Ising model on the stretched triangular lattice, with J₁, J₂, J₃, J₄, J₆ and J₇

The infinite stretched triangular lattice consists of the integer points (x, y) with x + y even, with metric R² = x² + 5y². Each site has a spin σ = ±1, and H = Σ J σᵢσⱼ, counting each pair once, with couplings labelled by symmetry class.

class | R² | example | pairs per site
1 | 4 | (0,0) to (2,0) | 1
2 | 6 | (0,0) to (1,1) | 2
3 | 14 | (0,0) to (3,1) | 2
4 | 16 | (0,0) to (4,0) | 1
6 | 24 | (0,0) to (2,2) | 2
7 | 30 | (0,0) to (5,1) | 2

Bound the ground-state energy per site, E₀, for (J₁, J₂, J₃, J₄, J₆, J₇) = (−6, 5, −2, 2, −1, −1), (5, −2, 2, 2, 1, 1), (3, 1, 1, 2, 1, 1), (−20, 19, 11, 16, 21, −4) and (5, 2, 1, 1, 1, 1).

With spatial averages C = ⟨σᵢσⱼ⟩, the energy per site is E = J₁C₁ + 2J₂C₂ + 2J₃C₃ + J₄C₄ + 2J₆C₆ + 2J₇C₇. An inequality that holds in every state of a small cluster can be averaged over all the cluster's symmetry images. That makes it a linear constraint on these moments in any configuration, periodic or not. Below, a, b, c, … are the values on a cluster's sites, in order, and brackets give the classes of their pairs. Each step adds a constraint that the last optimum violates, and minimizes E again. The steps were picked from a wider search, with the final certificate known.

For (−6, 5, −2, 2, −1, −1), E = −6C₁ + 10C₂ − 4C₃ + 2C₄ − 2C₆ − 2C₇. Term by term, E ≥ −26 at the moments (C₁, C₂, C₃, C₄, C₆, C₇) = (1, −1, 1, −1, 1, 1).
On the triangle a (−2,0), b (0,0), c (1,1) [ab in class 1; bc in 2; ac in 3], ⟨(b+c−a)²⟩ = 3 − 2C₁ + 2C₂ − 2C₃ ≥ 1, as the sum is odd, so L₁ = 1 − C₁ + C₂ − C₃ ≥ 0. It was −2 at the last optimum; now linear programming gives E ≥ −18 at (1, −1, −1, −1, 1, 1).
On the triangle a (0,0), b (−3,1), c (2,2) [ab in 3; ac in 6; bc in 7], (a+b−c)² ≥ 1 gives L₂ = 1 + C₃ − C₆ − C₇ ≥ 0. It was −2; now E ≥ −14 at (1, −1, −1, −1, 1, −1).
On (−2,0), (2,0), (0,2) [ab in 4; ac, bc in 6], (a+b−c)² ≥ 1 gives L₃ = 1 + C₄ − 2C₆ ≥ 0. It was −2, but (1, −1, −1, −1, 0, 0) still reaches −14.
On (0,0), (1,1), (2,2) [ab, bc in 2; ac in 6], (a+b+c)² ≥ 1 gives L₄ = 1 + 2C₂ + C₆ ≥ 0. It was −1; now E ≥ −12 at (1, −1/2, −1/2, −1, 0, 1/2).
On (0,0), (2,0), (−3,1) [ab in 1; ac in 3; bc in 7], (a−b+c)² ≥ 1 gives L₅ = 1 − C₁ + C₃ − C₇ ≥ 0. It was −1; now E ≥ −58/5 at (1/5, −3/5, 1/5, −3/5, 1/5, 1).
The certificate is E + 58/5 = (26/5)L₁ + (2/5)L₂ + 2L₃ + (12/5)L₄ + (4/5)L₅ + (4/5)(1 − C₇), in which no term is negative. From above, a search of periodic cells suggests σ = +1 only where x ≡ 0, 2 mod 5 (5-site cell). Per cell 2 of 5, 8 of 10, 4 of 10, 4 of 5, 4 of 10 and 0 of 10 pairs are antiparallel, which matches the optimum, so E₀ = −58/5.
Relative to the ordering energy (a uniformly random configuration’s energy minus this one’s), 58/5, the gap went 124%, 55%, 21%, 21%, 3.4%, 0, and dropping one constraint reopens it to 90% (L₁), 3.4% (L₂), 21% (L₃), 21% (L₄) or 3.4% (L₅). The simpler choice of σ = −1 only where x ≡ 0 mod 2 (2-site cell) has moments (1, −1, −1, 1, 1, −1), so the certificate's nonzero term is 1 − C₇ = 2, and it lies (4/5)·2 = 8/5 above the lower bound.

For (5, −2, 2, 2, 1, 1), E = 5C₁ − 4C₂ + 4C₃ + 2C₄ + 2C₆ + 2C₇. With L₁ to L₅, E ≥ −19 at (−1, 1, −1, −1, −1, −1).
On the sites of L₄, (a−b+c)² ≥ 1 gives L₆ = 1 − 2C₂ + C₆ ≥ 0. It was −2; now E ≥ −15 at (−1, 1/2, −1, −1, 0, −1).
On (−2,0), (0,0), (2,0) [ab, bc in 1; ac in 4], (a+b+c)² ≥ 1 gives L₇ = 1 + 2C₁ + C₄ ≥ 0. It was −2; now E ≥ −11 at (−1, 1, −1, 1, 1, −1).
On (0,0), (4,0), (1,1) [ac in 2; bc in 3; ab in 4], (b+c−a)² ≥ 1 gives L₈ = 1 − C₂ + C₃ − C₄ ≥ 0. It was −2; now E ≥ −21/2 at (−1/2, 0, −1, 0, −1, −1).
On the sites of L₂, (a+b+c)² ≥ 1 gives L₉ = 1 + C₃ + C₆ + C₇ ≥ 0. It was −2; now E ≥ −43/5 at (−1/5, 3/5, −1, −3/5, 1/5, −1/5).
On (1,−1), (0,0), (3,1) [ab in 2; bc in 3; ac in 6], (b+c−a)² ≥ 1 gives L₁₀ = 1 − C₂ + C₃ − C₆ ≥ 0. It was −4/5; now E ≥ −23/3 at (−1/3, 1/3, −1, −1/3, −1/3, 1/3).
The certificate is E + 23/3 = (7/6)L₆ + (5/2)L₇ + (1/2)L₈ + 2L₉ + (7/6)L₁₀ + (1/3)(1 + C₃). Take σ = −1 only where x ≡ 0, 1, 2 mod 6 (6-site cell). Per cell 4 of 6, 4 of 12, 12 of 12, 4 of 6, 8 of 12 and 4 of 12 pairs are antiparallel, which matches the optimum, so E₀ = −23/3.
Relative to the ordering energy, 23/3, the gap went 148%, 96%, 43%, 37%, 12%, 0, and dropping one constraint reopens it to 25% (L₆), 61% (L₇), 8.7% (L₈), 37% (L₉) or 12% (L₁₀). As C₂ = 1/3 − (1/3)L₆ − (1/3)L₁₀ + (1/3)(1 + C₃), any configuration within ε of E₀ has 1/3 − (2/7)ε ≤ C₂ ≤ 1/3 + ε.

For (3, 1, 1, 2, 1, 1), E = 3C₁ + 2C₂ + 2C₃ + 2C₄ + 2C₆ + 2C₇. With L₁ to L₁₀, E ≥ −5 at (−1, −1, −1, 1, 1, −1).
On (0,0), (2,0), (1,1) [ab in 1; ac, bc in 2], (a+b+c)² ≥ 1 gives L₁₁ = 1 + C₁ + 2C₂ ≥ 0. It was −2, but (0, −1/2, −1, −1, 0, 0) still reaches −5.
On (−4,0), (0,0), (1,1) [bc in 2; ab in 4; ac in 7], (a+b+c)² ≥ 1 gives L₁₂ = 1 + C₂ + C₄ + C₇ ≥ 0. It was −1/2; now E ≥ −33/7 at (−1/7, −3/7, −1, −5/7, −1/7, 1/7).
On the sites of L₈, (a+b+c)² ≥ 1 gives L₁₃ = 1 + C₂ + C₃ + C₄ ≥ 0. It was −8/7; now E ≥ −13/3 at (−1/3, −1/3, −1/3, −1/3, −1/3, −1/3).
On a (−2,0), b (0,0), c (2,0), d (1,1), e (3,1) [ab, bc, de in 1; bd, cd, ce in 2; ad, be in 3; ac in 4; ae in 7], ⟨(a+b+c+d+e)²⟩ = 5 + 6C₁ + 6C₂ + 4C₃ + 2C₄ + 2C₇ ≥ 1, so L₁₄ = 2 + 3C₁ + 3C₂ + 2C₃ + C₄ + C₇ ≥ 0. It was −4/3; now E ≥ −29/7 at (−1/7, −1/7, −1/7, −5/7, −5/7, −1/7).
On the sites of L₃, (a+b+c)² ≥ 1 gives L₁₅ = 1 + C₄ + 2C₆ ≥ 0. It was −8/7; now E ≥ −19/5 at (−3/5, −1/5, 3/5, 1/5, −3/5, −1).
The certificate is E + 19/5 = (3/5)L₇ + (4/5)L₉ + (1/5)L₁₂ + (3/5)L₁₄ + (3/5)L₁₅ + (2/5)(1 + C₇). Take σ = −1 only where x ≡ 0, 1, 3, 4, 7 mod 10 (10-site cell). Per cell 8 of 10, 12 of 20, 4 of 20, 4 of 10, 16 of 20 and 20 of 20 pairs are antiparallel, which matches the optimum, so E₀ = −19/5.
Relative to the ordering energy, 19/5, the gap went 32%, 32%, 24%, 14%, 9.0%, 0, and dropping one constraint reopens it to 14% (L₇), 14% (L₉), 5.3% (L₁₂), 14% (L₁₄) or 9.0% (L₁₅). For general couplings the multipliers are (J₁ − 6J₂ + 3J₃ + 3J₄ − 3J₆)/5 on L₇, (14J₃ + 4J₄ − 2J₁ − 8J₂ − 4J₆)/5 on L₉, (6J₃ + 6J₄ − 3J₁ − 2J₂ − 6J₆)/5 on L₁₂, (J₁ + 4J₂ − 2J₃ − 2J₄ + 2J₆)/5 on L₁₄, (J₁ + 4J₂ − 7J₃ − 2J₄ + 7J₆)/5 on L₁₅ and (4J₁ + 6J₂ − 18J₃ − 8J₄ + 8J₆ + 10J₇)/5 on (1 + C₇). Varying J₄ alone, the proof holds for 11/6 ≤ J₄ ≤ 9/4.

For (−20, 19, 11, 16, 21, −4), E = −20C₁ + 38C₂ + 22C₃ + 16C₄ + 42C₆ − 8C₇. With L₁ to L₁₅, E ≥ −170/3 at (1, −1/3, −1/3, −1/3, −1/3, −1/3).
On the sites of L₇, (a−b+c)² ≥ 1 gives L₁₆ = 1 − 2C₁ + C₄ ≥ 0. It was −4/3; now E ≥ −366/7 at (3/7, −2/7, −4/7, −1/7, −3/7, 0).
On the sites of L₁₀, (a+b+c)² ≥ 1 gives L₁₇ = 1 + C₂ + C₃ + C₆ ≥ 0. It was −2/7; now E ≥ −146/3 at (1/3, −1/3, −1/3, −1/3, −1/3, 1/3).
On a (1,−1), b (0,0), c (4,0), d (−1,1), e (3,1) [ab, bd, ce in 2; ac, be in 3; bc, de in 4; ad, ae in 6; cd in 7], ⟨(a+b+c+d+e)²⟩ = 5 + 6C₂ + 4C₃ + 4C₄ + 4C₆ + 2C₇ ≥ 1, so L₁₈ = 2 + 3C₂ + 2C₃ + 2C₄ + 2C₆ + C₇ ≥ 0. It was −2/3; now E ≥ −48 at (1/2, −1/4, −1/4, 0, −1/2, 1/4).
The certificate is E + 48 = 12L₄ + 9L₅ + (17/2)L₁₅ + (11/2)L₁₆ + 11L₁₇ + L₁₈. Take σ = −1 only where 3x − y ≡ 0, 2, 6, 12 mod 16 (8-site cell). Per cell 2 of 8, 10 of 16, 10 of 16, 4 of 8, 12 of 16 and 6 of 16 pairs are antiparallel, which matches the optimum, so E₀ = −48.
Relative to the ordering energy, 48, the gap went 18%, 8.9%, 1.4%, 0, and dropping one constraint reopens it to 14% (L₄), 13% (L₅), 26% (L₁₅), 9.2% (L₁₆), 4.2% (L₁₇) or 1.4% (L₁₈). For general couplings the multipliers are J₂ − J₃ − J₇ on L₄, (J₁ + J₂ + J₃ + 2J₄ − 2J₆ − 9J₇)/4 on L₅, (J₁ − 3J₂ − 3J₃ + 2J₄ + 6J₆ − 5J₇)/8 on L₁₅, (2J₆ + 9J₇ − 5J₁ − J₂ − J₃ − 2J₄)/8 on L₁₆, (5J₃ + 6J₆ + 11J₇ − 3J₁ − 3J₂ − 6J₄)/4 on L₁₇ and (J₁ + J₂ + J₃ + 2J₄ − 2J₆ − J₇)/4 on L₁₈. Varying J₂ alone, the proof holds for 15 ≤ J₂ ≤ 101/3. Below 15 the structure is beaten by σ = −1 only where y ≡ 0, 1 mod 4 (4-site cell), with moments (1, 0, 0, 1, −1, 0).

For (5, 2, 1, 1, 1, 1), E = 5C₁ + 4C₂ + 2C₃ + C₄ + 2C₆ + 2C₇. With L₁ to L₁₈, E ≥ −6 at (−1, 0, 0, 1, −1, 0).
The certificate is E + 6 = L₇ + 2L₉ + 2L₁₁ + (1 + C₁). Take σ = −1 only where x ≡ 0, 1 mod 4 (4-site cell). Per cell 4 of 4, 4 of 8, 4 of 8, 0 of 4, 8 of 8 and 4 of 8 pairs are antiparallel, which matches the optimum, so E₀ = −6.
Relative to the ordering energy, 6, dropping one constraint reopens the gap to 8.3% (L₇), 17% (L₉) or 9.5% (L₁₁). The simpler choice of σ = −1 only where x ≡ 0 mod 3 (3-site cell) has moments (−1/3, −1/3, 1, −1/3, −1/3, −1/3), so the certificate's nonzero terms are L₉ = 4/3 and 1 + C₁ = 2/3, and it lies 2·(4/3) + 2/3 = 10/3 above the lower bound.

The searches whose results were kept took 0.6 s.